The third heavy-hole miniband of a GaAs/AlGaAs superlattice with ten layers in 13.7 nm

At zero in-plane momentum, a heavy hole's envelope u(z) has H = −(d/dz) p (d/dz) + V, with p = (38.1/m) meV nm² for a relative mass m. These model layers repeat without end:

layer | material | d (nm) | V (meV) | m
1 | Al0.4Ga0.6As | 1.5 | 200 | 0.39
2 | GaAs | 1.5 | 0 | 0.35
3 | Al0.2Ga0.8As | 0.5 | 100 | 0.37
4 | GaAs | 1.5 | 0 | 0.35
5 | Al0.2Ga0.8As | 1.2 | 100 | 0.37
6 | GaAs | 1.5 | 0 | 0.35
7 | Al0.2Ga0.8As | 1.5 | 100 | 0.37
8 | GaAs | 1.5 | 0 | 0.35
9 | Al0.4Ga0.6As | 1 | 200 | 0.39
10 | GaAs | 2 | 0 | 0.35

Enclose miniband 3 for all Bloch vectors, in meV.

All bounds are rounded outwards (lower ones down, upper ones up). Widths, gaps and percentages come from the printed bounds.

A free (Neumann) cut lets u jump, so it can only lower the levels. A hard (Dirichlet) one forces u = 0, and can only raise them. Neither leaves any dependence on the Bloch vector. Cutting all ten interfaces leaves boxes with levels V + p(jπ/d)², from j = 0 if free and j = 1 if hard. Here p ≈ 97.7, 109, 102.97, 109, 102.97, 109, 102.97, 109, 97.7, 109 and pπ²/d² ≈ 429, 478, 4065, 478, 706, 478, 452, 478, 964, 269. Rounded outwards, the free levels start 0, 0, 0, 0 and the hard ones 269, 478, 478, 478.

Cutting through the middles of layers 1, 3, 5, 7 and 9 leaves five wells.

between layers | lowest free levels ≥ | lowest hard levels ≤
1 and 3 | 51.1, 288.8 | 189.2
3 and 5 | 33.0, 255.9 | 198.1
5 and 7 | 43.3, 209.0 | 142.1, 559.2
7 and 9 | 55.5 | 152.2, 599.7
9 and 1 | 59.1 | 112.0, 442.4

Sorted, these put miniband 3 in [51.1, 152.2] and miniband 4 above 55.5, which doesn't separate them.

Each level is certified by a count. A layer's solution with end values u and w gives ⟨H − E⟩ = a(u² + w²) − 2buw, where q = √(|E − V|/p), a = pq cot qd and b = pq/sin qd (hyperbolic if E < V). Adding these forms gives an exact Schur complement, a cyclic matrix in which neighbouring interfaces couple by −b (the last by +b if u is antiperiodic). So the levels below E number Σ ⌊qd/π⌋, over layers with E > V, plus that matrix's negative pivots (Wittrick–Williams).

By Floquet theory the bottom of miniband 3 is the third periodic level. At E = 75.6, with p and q unrounded in the later columns:

layer | E − V | q | qd | a | b
1 | −124.4 | 1.1284 | 1.693 | 117.97 | 42.00
2 | 75.6 | 0.8334 | 1.250 | 30.14 | 95.59
3 | −24.4 | 0.4868 | 0.243 | 210.00 | 203.93
4 | 75.6 | 0.8334 | 1.250 | 30.14 | 95.59
5 | −24.4 | 0.4868 | 0.584 | 95.36 | 81.12
6 | 75.6 | 0.8334 | 1.250 | 30.14 | 95.59
7 | −24.4 | 0.4868 | 0.730 | 80.44 | 62.91
8 | 75.6 | 0.8334 | 1.250 | 30.14 | 95.59
9 | −124.4 | 1.1284 | 1.128 | 136.02 | 79.67
10 | 75.6 | 0.8334 | 1.667 | −8.73 | 91.14

From the interface before layer 1, the diagonal is 109.24, 148.11, 240.14, 240.14, 125.50, 125.50, 110.58, 110.58, 166.16, 127.29 and the corner entry −91.14. These rounded entries have pivots 109, 132, 171, −3.2, 2974, 123, 36.5, 2.0, −4299, 0.28, of the same signs as the exact ones, so the count is 0 + 2 = 2 and the bottom is above 75.6.

The top of miniband 3 is the third antiperiodic level. At E = 85.7:

layer | E − V | q | qd | a | b
1 | −114.3 | 1.0817 | 1.622 | 114.240 | 43.411
2 | 85.7 | 0.8873 | 1.331 | 23.623 | 99.434
3 | −14.3 | 0.3727 | 0.186 | 208.324 | 204.759
4 | 85.7 | 0.8873 | 1.331 | 23.623 | 99.434
5 | −14.3 | 0.3727 | 0.447 | 91.456 | 83.016
6 | 85.7 | 0.8873 | 1.331 | 23.623 | 99.434
7 | −14.3 | 0.3727 | 0.559 | 75.654 | 65.200
8 | 85.7 | 0.8873 | 1.331 | 23.623 | 99.434
9 | −114.3 | 1.0817 | 1.082 | 133.117 | 80.956
10 | 85.7 | 0.8873 | 1.775 | −19.958 | 98.628

From the interface before layer 1, the diagonal is 94.282, 137.863, 231.947, 231.947, 115.079, 115.079, 99.277, 99.277, 156.740, 113.159 and the corner entry 98.628. These rounded entries have pivots 94.3, 118, 148, −51.2, 308, 92.7, −7.4, 677, 142, −0.22, of the same signs as the exact ones, so the count is 0 + 3 = 3 and the top is below 85.7.

Bisecting on the same count gives the levels for each choice of cut:

cut at | bottom ≥ | top ≤ | excess over the last row's width | time
every interface | 0 | 478 | 4656% | –
every barrier | 51.1 | 152.2 | 906% | 0.6 s
middle of layer 1 only | 74.7 | 87.0 | 22% | 0.2 s on average
middle of layer 2 only | 75.3 | 93.9 | 85% | –
middle of layer 3 only | 66.4 | 104.9 | 283% | –
middle of layer 4 only | 69.4 | 99.2 | 197% | –
middle of layer 5 only | 72.6 | 87.9 | 52% | –
middle of layer 6 only | 75.6 | 100.4 | 147% | –
middle of layer 7 only | 69.1 | 97.4 | 182% | –
middle of layer 8 only | 67.8 | 85.7 | 78% | –
middle of layer 9 only | 67.5 | 96.9 | 193% | –
middle of layer 10 only | 75.2 | 103.9 | 186% | –
no cut | 75.63 | 85.68 | – | 0.2 s

The free cut in layer 3 loses about 9.2 at the bottom. Adding γu² just after it and subtracting γu² just before it changes nothing in the uncut crystal, but makes the bound 74.22 at γ = −48, 75.63 at γ = −97 and 75.21 at γ = −190 meV nm. These γ are chosen from the uncut crystal's edge state, as about half, once and twice its p(du/dz)/u ≈ −97.0 there.

With no cut, the bottom is also at most 75.64 and the top at least 85.67, so the width lies in [10.03, 10.05]. Miniband 2 ends in [66.43, 66.44], so the gap below lies in [9.19, 9.21]. Miniband 4 starts in [107.42, 107.43], so the gap above lies in [21.74, 21.76].